H in a slab of width 4: finding a lower bound with a short, complete proof

An electron moves at distance r from a nucleus of charge 1 fixed at the origin. A hard wall confines it to −2 ≤ z ≤ 2. E is the ground-state energy. In atomic units
  H = −∇²/2 + V, with V = −1/r.
A large variational calculation gives E ≈ −0.407369 (computed). The task is to prove a lower bound without a basis set.

The configurations are |z| ≤ r with −2 ≤ z ≤ 2. The lowest state is unique and has no nodes, so it is a function of r and z that is even in z. With Δ = ∇²,
  |∇r|² = 1, |∇z|² = 1, ∇r·∇z = z/r, Δr = 2/r, Δz = 0.

The local energy of φ = exp(−S) is
  W = Hφ/φ = V + ΔS/2 − |∇S|²/2.
For any state ψ of this form, integration by parts gives ⟨ψ|H − W|ψ⟩ = ∫|∇ψ − ψ∇φ/φ|²/2 ≥ 0, so E ≥ inf W (Barta's inequality). Here S must be finite inside the region. It may have cusps, but no kink across a surface, which would add a delta function to W. To be checked by hand, the proof must be short, so allow at most 25 terms in the numerator of W minus a constant, as one fraction in r and z. Limits are for ε → 0⁺. Proved bounds are rounded outwards.

A beam search adds simple terms to S one at a time, within that limit, with constants sized from the variational calculation. At each step it keeps up to three forms of S, judged by their gap to the computed E and the length of the numerator, and in all it tries about 30. The steps below retrace the winning form, and show in hindsight that all but the last fall short of the final bound. Each new term is compared with others that are picked afterwards, from those that do clearly worse, or from the best few of those that are too long for the search.

Start with S = αr + β ln(4 − z²), for which
  W = (α − 1)/r − α²/2 − β/(4 − z²) + 2αβz²/(r(4 − z²)) − 2(β² + β)z²/(4 − z²)².
A search over simple configurations finds a few that bound inf W from above.
  At r = 1, z = 1 (along +z), W is W₁ = −α²/2 + 2αβ/3 − 2β²/9 + α − 5β/9 − 1.
  At r = 1, z = 0 (at 90° to +z), W is W₂ = −α²/2 + α − β/4 − 1.
So inf W ≤ W₁/2 + W₂/2 = −α²/2 + αβ/3 − β²/9 + α − 29β/72 − 1 = −551/1152 − (3α − β − 3)²/18 − (8β + 5)²/1152. Whatever the coefficients, that is at most −0.478.

Some candidates for a term γf, with all the coefficients optimized (computed):
  f | terms in the numerator | best γ | inf W
  z⁴/(1 + r) | 33 | no gain (meaning under about 1% of what is left to gain)
  z²/r | 15 | −0.043 | −0.484
  z²/(3 + r)² | 30 | −1.3 | −0.465
  ln(1 + r + z) + ln(1 + r − z) | 24 | 0.058 | −0.497
  z² | 8 | −0.20 | −0.459
Another candidate within the limit, z²/(3 + r), does better at this step. But the winning form has f = z², for which Δf = 2, so that S = αr + β ln(4 − z²) + γz².
The optimum has α ≈ 1.01, β ≈ −1.00 and γ ≈ −0.199. To leave room to round the coefficients, aim for E ≥ −0.465.

Round the coefficients to fractions one at a time, optimizing the rest again. Repeat with larger denominators, and keep the shortest proof found. With S = 101r/100 − ln(4 − z²) − z²/5,
  ∂S/∂r = 101/100
  ∂S/∂z = 2z/(4 − z²) − 2z/5 = 2z(1 + z²)/(5(4 − z²))
  ΔS = 101/(50r) − 2/5 + 2/(4 − z²) + 4z²/(4 − z²)²
Multiply W + 0.465 by D = 20000r(4 − z²)², which is positive, one part at a time:
  D(V + 0.465) = −320000 + 148800r + 160000z² − 74400rz² − 20000z⁴ + 9300rz⁴
  DΔS/2 = 323200 + 16000r − 161600z² + 52000rz² + 20200z⁴ − 4000rz⁴
  D|∇S|²/2 = 10201r(4 − z²)² + 8080z²(1 + z²)(4 − z²) + 1600rz²(1 + z²)²
    = 163216r + 32320z² − 80008rz² + 24240z⁴ + 13401rz⁴ − 8080z⁶ + 1600rz⁶
  N = D(W + 0.465) = 3200 + 1584r − 33920z² + 57608rz² − 24040z⁴ − 8101rz⁴ + 8080z⁶ − 1600rz⁶
Using the symmetry, put r = 2 − 2v + w and z = 2 − 2v, with 0 ≤ v ≤ 1 and w ≥ 0. Then
  N = 16vN₁
  N₁ = 3200 − 12328v + 42000w + 30976v² − 130204vw − 68250v³ + 160404v²w + 91082v⁴ − 104101v³w − 57280v⁵ + 38400v⁴w + 12800v⁶ − 6400v⁵w
    = 2N₂ + wN₃
  N₂ = 1600 − 6164v + 15488v² − 34125v³ + 45541v⁴ − 28640v⁵ + 6400v⁶ = 10(1 − v³)(2 − 3v)²(25 + v²) + (1 − v)⁴(1250 + 36720v² + 459v³)/6 + 777(1 − v)⁶/2 + 19/6 + v/3 + v²/2 + 11v³/6 + 7v⁴/6 + 2v⁵ + 155v⁶/2 + 27v⁷/2
  N₃ = 42000 − 130204v + 160404v² − 104101v³ + 38400v⁴ − 6400v⁵ = 42000(1 − v)⁵ + 79796v(1 − v)⁴ + 59588v²(1 − v)³ + 15887v³(1 − v)² + 594v⁴(1 − v) + 99v⁵
In the final forms, every term is a product of squares and of factors that are nonnegative in the allowed ranges, so W ≥ −0.465 everywhere, and E ≥ −0.465.